Boundary terms in a cluster bound for the periodic Anderson model on a two-dimensional net with four-rings and two sites per cell at n = 1

Spin-½ electrons move on an infinite two-dimensional lattice with sites A and B in each cell. Each site i also has a second orbital, labelled i′. Each cell's bonds, with the far end's cell offset in brackets, are of two types:
  α: A–B, A–B(0,1)
  β: B–B(1,0), B–B(1,1)
Coordination numbers are 2 for A, and 6 for B.

  H = −Σ_bonds t T_ij + Σ_sites [U₂ d_i′ + ε′ n_i′ − v T_ii′],

with T_ij = Σ_σ (c†_iσ c_jσ + h.c.), n_i = n_i↑ + n_i↓ and d_i = n_i↑ n_i↓. Here t = 1, U₂ = 8, ε′ = −2 and v = 2. There is n = 1 electron per site, and e is the ground-state energy per site.

Take the cluster A00 B00 B11, with sites numbered 1 to 3 in that order. Sites are named by position, so B10 is site B of cell (1,0). Which equalities between the means of equivalent operators raise its lower bound on e most, starting from equal weights?

Bounds are rounded outwards (lower ones down, upper ones up). Gaps and percentages come from the printed numbers.

Averaging a ground state over the lattice's symmetries keeps its energy and gives equivalent terms equal means. So if a cluster operator h has the same total coefficient, for each type of term, as one cell of H − μ Σ (n_i + n_i′), then 2e − 2μ = ⟨h⟩, which is at least the lowest level λ of h over all sectors of particle number and Sᶻ. Each bound has its own best μ, and a cluster's means refer to a mixture of the lowest states of h with the right density. The cluster has the bonds α 12, β 23. Equal weights give
  h = −2(T_11′ + T_12 + T_23) − (T_22′ + T_33′) + 8 d_1′ + 4(d_2′ + d_3′) − 2 n_1′ − (n_2′ + n_3′) − μ[(n_1 + n_1′) + 0.5(n_2 + n_2′ + n_3 + n_3′)],
and e ≥ −4.6975 at μ ≈ −2.64. The largest sector has 400 states. Some of the means that should agree are (uncertified)
  n_2′ 0.169, n_3′ 0.360;
  T_22′ 0.748, T_33′ 0.784;
  n_2 0.856, n_3 0.615.

Upper bounds come from trial states. Uncorrelated sites, filled at random so as to minimize just the on-site terms, have energy about −3.2361. A Hartree–Fock state in a doubled cell (local spins up to 0.31 per orbital, hardly any net spin) gives e ≤ −3.6771. Separate strips holding 3/4 of the bonds, in matrix-product states of bond dimension 50, give e ≤ −3.6128. A gap is the distance from a lower bound to −3.6771, relative to the energy −3.2361 + 3.6771 = 0.4410 gained over the uncorrelated sites.

If operators F and G are equivalent in the lattice, a multiple of F − G may be added to h, and the best one forces ⟨F⟩ = ⟨G⟩. We write S_i for the spin at i, Y_ij = Σ_σ (c†_iσ c_jσ + h.c.)(n_i,−σ − n_j,−σ)² and S_ij = ½ c†_i σ c_j + h.c. (σ being the Pauli matrices). For the five types of operator whose means disagree most, among simple ones on up to three orbitals, imposing just the most violated relation gives
  n_2 − n_3, with mean 0.241: e ≥ −4.6738;
  n_3′ T_23 − n_2′ T_23, with mean 0.228: e ≥ −4.6743;
  n_2 T_33′ − n_3 T_22′, with mean 0.218: e ≥ −4.6676;
  n_2 n_3′ − n_2′ n_3, with mean 0.205: e ≥ −4.6593;
  n_3′ − n_2′, with mean 0.191: e ≥ −4.6802.
Each step below makes such trials and keeps the best, reoptimizing all coefficients. An arrow is a translation, and ~ another symmetry.
step | F | G | their sites | ⟨F⟩, ⟨G⟩ before | both after | lower bound | its rise as a share of the starting gap
1 | n_2 n_3′ | n_2′ n_3 | B00 B11 ~ B00 B11 | 0.267, 0.062 | 0.103 | −4.6593 | 3.7%
2 | n_2 | n_3 | B00 → B11 | 0.845, 0.628 | 0.762 | −4.6442 | 1.5%
3 | S_2·S_33′ | S_3·S_22′ | B00 B11 ~ B11 B00 | −0.143, −0.213 | −0.157 | −4.6406 | 0.4%
4 | n_3′ | n_2′ | B11 → B00 | 0.268, 0.237 | 0.248 | −4.6378 | 0.3%
5 | n_2 T_2′3 | n_3 T_23′ | B00 B11 ~ B11 B00 | 0.210, 0.165 | 0.176 | −4.6364 | 0.1%
6 | n_2 n_2′ | n_3 n_3′ | B00 → B11 | 0.113, 0.091 | 0.095 | −4.6333 | 0.3%
7 | Y_2′3 | Y_23′ | B00 B11 ~ B00 B11 | 0.275, 0.258 | 0.264 | −4.6325 | 0.1%
8 | d_2 | d_3 | B00 → B11 | 0.151, 0.139 | 0.147 | −4.6305 | 0.2%
9 | n_2 T_33′ | n_3 T_22′ | B00 B11 ~ B11 B00 | 0.417, 0.394 | 0.410 | −4.6287 | 0.2%

At step 2 the largest mismatch, 0.238 between T_22′ and T_33′, would have gained 0.0089, against 0.0151 for the one kept. Steps 1, 3, 5, 6, 7, 8 and 9 bring in operators that h did not contain. Rounded to three decimals, the final certificate, at μ = −2.917, adds to h
  −0.474(n_2 n_3′ − n_2′ n_3) − 0.102(n_2 − n_3) + 0.228(S_2·S_33′ − S_3·S_22′) + 1.047(n_3′ − n_2′) + 0.252(n_2 T_2′3 − n_3 T_23′) + 0.751(n_2 n_2′ − n_3 n_3′) + 0.166(Y_2′3 − Y_23′) + 0.952(d_2 − d_3) + 0.389(n_2 T_33′ − n_3 T_22′).
With 0, 1, 2, … electrons the lowest levels are about 0.00, −1.88, −3.423, −3.423, −3.423, −2.81, −1.87, 0.30, 3.92, 8.44, 14.36, 21.74, 31.34. The proved minimum gives e ≥ [−3.4234 − 2.917 × 2]/2 = −4.6287.

Optimizing the weights of H's terms imposes 4 relations and gives −4.6490. Whole families (on any orbitals, primed or not), with P_ij = c†_i↑ c†_i↓ c_j↓ c_j↑ + h.c., X_ij = Σ_σ (c†_iσ c_jσ + h.c.) n_i,−σ and R_kij = c†_k↑ c†_k↓ (c_i↓ c_j↑ + c_j↓ c_i↑) + h.c., add to that:
family | more relations | lower bound | share of that gap closed
+ n_k T_ij | 6 | −4.6324 | 1.7%
+ S_i·S_j | 2 | −4.6328 | 1.7%
+ S_k·S_ij | 6 | −4.6331 | 1.6%
+ T_ij | 1 | −4.6334 | 1.6%
+ Y_ij | 2 | −4.6337 | 1.6%
+ X_ij | 6 | −4.6346 | 1.5%
+ R_kij | 6 | −4.6350 | 1.4%
+ d_k T_ij | 6 | −4.6367 | 1.3%
+ n_k S_i·S_j | 6 | −4.6385 | 1.1%
+ n_i d_j | 6 | −4.6416 | 0.8%
+ n_i n_j | 2 | −4.6429 | 0.6%
+ n_k n_i n_j | 2 | −4.6454 | 0.4%
+ P_ij | 2 | −4.6473 | 0.2%
+ the families on up to two orbitals together | 24 | −4.6281 | 2.2%
+ the families on up to three orbitals together | 62 | −4.6280 | 2.2%
The first eight families' largest mismatches at the optimized weights are n_2 T_2′3 0.355 against n_3 T_23′ 0.168; S_2·S_3′ −0.035 against S_2′·S_3 −0.073; S_2·S_33′ −0.153 against S_3·S_22′ −0.228; T_2′3 0.807 against T_23′ 0.560; Y_2′3 0.367 against Y_23′ 0.241; X_32′ 0.323 against X_23′ 0.216; R_322′ 0.284 against R_233′ 0.193; d_2 T_33′ 0.035 against d_3 T_22′ 0.001.
The families d_i, d_i d_j and d_k S_i·S_j, with nine relations in all, gain next to nothing alone and have no row. The last row took 1 s from a warm start, and the nine chosen relations reach 99% of its gain over their starting point.

The gap 0.9509 of the best bound splits among the terms of H by the difference of their uncertified means:
term | coefficient per site | mean in the bound | in the best trial state | part of the gap
d_i′ on A | 4 | 0.0032 | 0.0035 | 0.001
n_i′ on A | −1 | 0.5834 | 0.6253 | −0.042
T_ii′ on A | −1 | 0.8449 | 0.8966 | −0.052
d_i′ on B | 4 | 0.0028 | 0.0086 | 0.023
n_i′ on B | −1 | 0.2223 | 0.4782 | −0.256
T_ii′ on B | −1 | 0.7893 | 0.8825 | −0.093
T_ij on α bonds | −1 | 0.8174 | 0.4329 | 0.385
T_ij on β bonds | −1 | 1.3944 | 0.4098 | 0.985

Result: −4.6280 ≤ e ≤ −3.6771, a gap of 216%. The lower bound comes from adding the families on up to three orbitals together, by a separate certificate that is not shown.